He⁺ in a spherical cavity with a Robin wall: local-energy bounds

In atomic units, H = −½∇² − 2/r acts in the 3D continuum region r < 1, with ∂ψ/∂r = −½ψ at r = 1. Bound E, the lowest level with ℓ = 0, from both sides. Levels are counted within that sector.

Bounds are rounded outwards (lower ones down, upper ones up). Gaps come from the printed numbers.

Put r = x and write the radial function as f(x). On 0 < x < 1,
  Hf = [−x f″ − 2f′ − 4f]/(2x).
The boundary condition is f′(1) = −½f(1). If f > 0 inside, E lies between the extremes of the local energy e = Hf/f (Barta). For e to stay finite, f needs f′(0) = −2f(0) (the cusp).

For f = a₀ + a₁x + a₂x² that means 2a₀ + a₁ = 0 and a₀ + 3a₁ + 5a₂ = 0, so f = 1 − 2x + x². It has a multiple zero at an end, and gives no two-sided bound.

Degree 4 allows:
  f = 9 − 18x + 18x² − 9x³ + 2x⁴,
  f′ = −18 + 36x − 27x² + 8x³,
  f″ = 36 − 54x + 24x²,
  2x·Hf = −36x + 36x² − 4x³ − 8x⁴,
  e = (−18 + 18x − 2x² − 4x³)/(9 − 18x + 18x² − 9x³ + 2x⁴).
Expand both polynomials in x^j(1 − x)^(4 − j):
j | numerator | denominator | ratio
0 | −18 | 9 | −2.00
1 | −54 | 18 | −3.00
2 | −56 | 18 | −3.11
3 | −26 | 9 | −2.89
4 | −6 | 2 | −3.00
The denominators are positive, so f has no other zero and e is a weighted mean of the ratios. Rows 2 and 0, rounded outwards, prove −3.12 ≤ E ≤ −2.00.

Degree 7 does better:
  f = 133 − 266x + 304x² − 229x³ + 134x⁴ − 60x⁵ + 19x⁶ − 3x⁷,
  f′ = −266 + 608x − 687x² + 536x³ − 300x⁴ + 114x⁵ − 21x⁶,
  f″ = 608 − 1374x + 1608x² − 1200x³ + 570x⁴ − 126x⁵,
  2x·Hf = −760x + 1532x² − 1764x³ + 1264x⁴ − 558x⁵ + 92x⁶ + 12x⁷,
  e = (−380 + 766x − 882x² + 632x³ − 279x⁴ + 46x⁵ + 6x⁶)/(133 − 266x + 304x² − 229x³ + 134x⁴ − 60x⁵ + 19x⁶ − 3x⁷).
Expand both polynomials in x^j(1 − x)^(7 − j):
j | numerator | denominator | ratio
0 | −380 | 133 | −2.8571
1 | −1894 | 665 | −2.8481
2 | −4266 | 1501 | −2.8421
3 | −5588 | 1956 | −2.8569
4 | −4551 | 1593 | −2.8569
5 | −2309 | 811 | −2.8471
6 | −685 | 240 | −2.8542
7 | −91 | 32 | −2.8438
Rows 0 and 2, rounded outwards, prove −2.8572 ≤ E ≤ −2.8421.

The next level in the sector is Δ ≈ 7.50 higher. Polynomials fitted to flatten e about a numerical solution's energy, checked exactly, give:
degree | lower | upper | gap/Δ | seconds
4 | −3.02 | −2.66 | 0.048 | 0.006
6 | −2.8528 | −2.8476 | 6.9e-4 | 0.009
8 | −2.850283 | −2.850245 | 5.1e-6 | 0.01
10 | −2.85026441 | −2.85026423 | 2.4e-8 | 0.02

At E ≈ −2.850 the eigenfunction's series begins 1 − 2x + 2.28x² − 1.71x³ + 0.993x⁴ − 0.458x⁵, and f/133 begins 1 − 2x + 2.29x² − 1.72x³ + 1.01x⁴ − 0.451x⁵. The printed f of degree 7 has ⟨r⟩ ≈ 0.6299, against 0.6299 for the eigenfunction (both uncertified). Its bounds are 0.0020 Δ apart, while its mean energy is only 2.2e-8 Δ above E (from unrounded values).

Local-energy bounds on the lowest level at four values of ℓ:
ℓ | lower | upper
0 | −2.8503 | −2.8502
1 | 0.2887 | 0.2888
2 | 4.0634 | 4.0635
3 | 8.9058 | 8.9059
So E lies below every level of ℓ = 1, 2 and 3.